What does it cost to align the spins of U¹³⁺?

The uranium ion U¹³⁺ has 79 electrons and a fixed nucleus, with H = Σᵢ(−½∇ᵢ² − 92/rᵢ) + W (continuum, nonrelativistic, atomic units), where W sums 1/rᵢⱼ over 3081 pairs. Bound the lowest energy E(S) at total spin S = 1/2, 13/2, 25/2, 37/2, 47/2, 59/2, 69/2, 77/2 and 79/2, and compare it with the ground state's, E₀.

Bounds, including those on the percentage cost of full polarization, are rounded outwards (lower ones down, upper ones up). Gaps and percentages come from the printed numbers.

The Hartree–Fock determinant [Xe] 4f¹⁴ 5d¹⁰ 6s ²S gives E₀ ≤ −25623. A multiplet of spin S or more has a component with 79/2 + S electrons up and 79/2 − S down, which fill levels separately. Without W, shell n holds n² of each at −4232/n²:

S | up, by shell | down, by shell | Σ 1/(2n²) | E(S) ≥
1/2 | 1 + 4 + 9 + 16 + 10 | 1 + 4 + 9 + 16 + 9 | 219/50 | −37073
13/2 | 1 + 4 + 9 + 16 + 16 | 1 + 4 + 9 + 16 + 3 | 219/50 | −37073
25/2 | 1 + 4 + 9 + 16 + 22 | 1 + 4 + 9 + 13 | 3477/800 | −36787
37/2 | 1 + 4 + 9 + 16 + 25 + 3 | 1 + 4 + 9 + 7 | 409/96 | −36061
47/2 | 1 + 4 + 9 + 16 + 25 + 8 | 1 + 4 + 9 + 2 | 601/144 | −35326
59/2 | 1 + 4 + 9 + 16 + 25 + 14 | 1 + 4 + 5 | 143/36 | −33621
69/2 | 1 + 4 + 9 + 16 + 25 + 19 | 1 + 4 | 271/72 | −31858
77/2 | 1 + 4 + 9 + 16 + 25 + 23 | 1 | 239/72 | −28096
79/2 | 1 + 4 + 9 + 16 + 25 + 24 | 0 | 17/6 | −23982

This already excludes S = 79/2 for the ground state. Smearing the 79 electrons to Gaussians of width s lowers their repulsion, and their difference from a screening charge (charges q shaped like exp(−r²/a²)) has a positive Coulomb energy. Dropping that square gives Onsager's inequality W ≥ Σᵢu(rᵢ) − D, with u(r) = maxₛ[Σq erf(r/√(a² + s²))/r − 1/(√(2π)s)] and D = ΣΣqq′/√(π(a² + a′²)). That leaves independent electrons, whose lowest levels we add up. In −½∇² − 92/r + u with no condition on the spin, (q, a) = (3.4, 0.022), (13.9, 0.079), (33.8, 0.24), (27.5, 0.63) gives D ≤ 9252.15 and, per electron, the lower bounds 1s² −3731.87, 2s² −659.43, 2p⁶ −640.24, 3s² −174.29, 3p⁶ −164.47, 3d¹⁰ −145.59, 4s² −50.89, 4p⁶ −46.25, 4d¹⁰ −37.45, 4f¹⁴ −25.24, 5s² −17.48, 5p⁶ −15.61, 5d¹⁰ −12.25, 6s −8.26, so E₀ ≥ −16781.86 − 9252.15 ≥ −26035.

Refitting the screening for each S, and taking a determinant of that spin, brackets each excitation energy:

S | determinant | E(S) ≤ | E(S) ≥ | E(S) − E₀
1/2 | [Xe] 4f¹⁴ 5d¹⁰ 6s | −25623 | −26035 | 0 to 412
13/2 | [Kr] 4d¹⁰ 4f¹⁴ 5s² 5p⁵ 5d⁵ 5f⁷ | −25597 | −26006 | 0 to 438
25/2 | [Kr] 4d¹⁰ 4f¹¹ 5s 5p³ 5d⁵ 5f⁷ 6s 6p³ 6d² | −25517 | −25916 | 0 to 518
37/2 | [Kr] 4d⁸ 4f⁷ 5s 5p³ 5d⁵ 5f⁷ 5g³ 6s 6p³ 6d⁵ | −25350 | −25733 | 0 to 685
47/2 | [Ar] 3d¹⁰ 4s² 4p⁴ 4d⁵ 4f⁷ 5s 5p³ 5d⁵ 5f⁷ 5g⁸ 6s 6p³ 6d⁵ | −25136 | −25504 | 119 to 899
59/2 | [Ar] 3d⁶ 4s 4p³ 4d⁵ 4f⁷ 5s 5p³ 5d⁵ 5f⁷ 5g⁹ 6s 6p³ 6d⁵ 6f⁵ | −24382 | −24716 | 907 to 1653
69/2 | [Ne] 3s 3p³ 3d⁵ 4s 4p³ 4d⁵ 4f⁷ 5s 5p³ 5d⁵ 5f⁷ 5g⁹ 6s 6p³ 6d⁵ 6f⁷ 7s 7p² | −23426 | −23719 | 1904 to 2609
77/2 | 1s² 2s 2p³ 3s 3p³ 3d⁵ 4s 4p³ 4d⁵ 4f⁷ 5s 5p³ 5d⁵ 5f⁷ 5g⁹ 6s 6p³ 6d⁵ 6f⁷ 6g³ 7s 7p³ | −20579 | −20808 | 4815 to 5456
79/2 | 1s 2s 2p³ 3s 3p³ 3d⁵ 4s 4p³ 4d⁵ 4f⁷ 5s 5p³ 5d⁵ 5f⁷ 5g⁹ 6s 6p³ 6d⁵ 6f⁷ 6g⁴ 7s 7p³ | −16732 | −16926 | 8697 to 9303

Here are the certificates for four of these rows. For S = 37/2, (q, a) = (3.8, 0.023), (15.4, 0.085), (29.8, 0.25), (29.2, 0.77) and D ≤ 8472.73 (the unrounded sum of self-energies near 250, 1113, 1417, 442 and cross terms near 750, 509, 163, 1961, 655, 1213). For S = 47/2, (q, a) = (3.5, 0.022), (13.1, 0.079), (25.4, 0.21), (36.3, 0.7) and D ≤ 8234.71 (the unrounded sum of self-energies near 222, 867, 1226, 751 and cross terms near 631, 475, 205, 1673, 762, 1424). For S = 69/2, (q, a) = (3.4, 0.022), (12, 0.078), (27.4, 0.28), (35.2, 0.83) and D ≤ 6806.93 (the unrounded sum of self-energies near 210, 737, 1070, 596 and cross terms near 568, 374, 163, 1276, 572, 1242). For S = 79/2, (q, a) = (3.3, 0.034), (12.6, 0.12), (30.2, 0.34), (32.4, 0.93) and D ≤ 5808.11 (the unrounded sum of self-energies near 128, 528, 1070, 450 and cross terms near 376, 329, 130, 1191, 491, 1115). Lower bounds on the filled levels:

subshell | S = 37/2 | S = 47/2 | S = 69/2 | S = 79/2
1s | 1↑ 1↓ −3744.50 | 1↑ 1↓ −3752.33 | 1↑ 1↓ −3805.75 | 1↑ −3908.28
2s | 1↑ 1↓ −673.62 | 1↑ 1↓ −680.29 | 1↑ 1↓ −726.25 | 1↑ −778.64
2p | 3↑ 3↓ −654.21 | 3↑ 3↓ −661.23 | 3↑ 3↓ −708.87 | 3↑ −768.90
3s | 1↑ 1↓ −188.29 | 1↑ 1↓ −193.03 | 1↑ −223.80 | 1↑ −245.43
3p | 3↑ 3↓ −178.51 | 3↑ 3↓ −183.40 | 3↑ −215.54 | 3↑ −239.51
3d | 5↑ 5↓ −159.84 | 5↑ 5↓ −165.06 | 5↑ −200.53 | 5↑ −227.91
4s | 1↑ 1↓ −61.25 | 1↑ 1↓ −64.22 | 1↑ −79.45 | 1↑ −88.56
4p | 3↑ 3↓ −56.65 | 3↑ 1↓ −59.66 | 3↑ −75.33 | 3↑ −85.13
4d | 5↑ 3↓ −48.05 | 5↑ −51.16 | 5↑ −67.88 | 5↑ −78.42
4f | 7↑ −36.48 | 7↑ −39.75 | 7↑ −58.38 | 7↑ −68.70
5s | 1↑ −22.51 | 1↑ −23.17 | 1↑ −30.25 | 1↑ −33.85
5p | 3↑ −20.47 | 3↑ −21.10 | 3↑ −28.19 | 3↑ −31.96
5d | 5↑ −16.76 | 5↑ −17.34 | 5↑ −24.45 | 5↑ −28.29
5f | 7↑ −12.07 | 7↑ −12.55 | 7↑ −19.56 | 7↑ −23.05
5g | 3↑ −7.31 | 8↑ −7.66 | 9↑ −13.60 | 9↑ −16.47
6s | 1↑ −9.96 | 1↑ −10.00 | 1↑ −12.67 | 1↑ −14.02
6p | 3↑ −9.12 | 3↑ −9.15 | 3↑ −11.71 | 3↑ −13.07
6d | 5↑ −7.63 | 5↑ −7.66 | 5↑ −10.00 | 5↑ −11.28
6f | empty | empty | 7↑ −7.83 | 7↑ −8.84
6g | empty | empty | empty | 4↑ −6.07
7s | empty | empty | 1↑ −6.71 | 1↑ −7.02
7p | empty | empty | 2↑ −6.28 | 3↑ −6.59

So E(37/2) ≥ −17259.31 − 8472.73 ≥ −25733, E(47/2) ≥ −17268.86 − 8234.71 ≥ −25504, E(69/2) ≥ −16912.06 − 6806.93 ≥ −23719 and E(79/2) ≥ −11117.42 − 5808.11 ≥ −16926. As −25504 > −25623, every ground state of U¹³⁺ has S ≤ 45/2. S = 37/2 is not excluded: its determinant is 273 above the best one, but its gap is 383. Between neighbouring rows the bounds prove E(47/2) < E(59/2), E(59/2) < E(69/2), E(69/2) < E(77/2) and E(77/2) < E(79/2).

Each gap, split by evaluating the steps in the determinant, against its exchange energy X (uncertified):

S | gap | smearing loss | dropped square | the rest | X | gap/X
1/2 | 412 | 179 | 229 | 4 | 424 | 0.97
13/2 | 409 | 177 | 229 | 3 | 425 | 0.96
25/2 | 399 | 172 | 223 | 4 | 420 | 0.95
37/2 | 383 | 164 | 216 | 3 | 413 | 0.93
47/2 | 368 | 157 | 209 | 2 | 411 | 0.90
59/2 | 334 | 141 | 190 | 3 | 397 | 0.84
69/2 | 293 | 122 | 169 | 2 | 386 | 0.76
77/2 | 229 | 92 | 135 | 2 | 358 | 0.64
79/2 | 194 | 71 | 120 | 3 | 335 | 0.58

From S = 1/2 to 79/2 the antiparallel pairs, which no Fermi hole keeps apart, go from 1560 to 0, and the smearing loss from 42% to 21% of X. Full polarization costs between 33.9% and 35.8% of the total binding energy.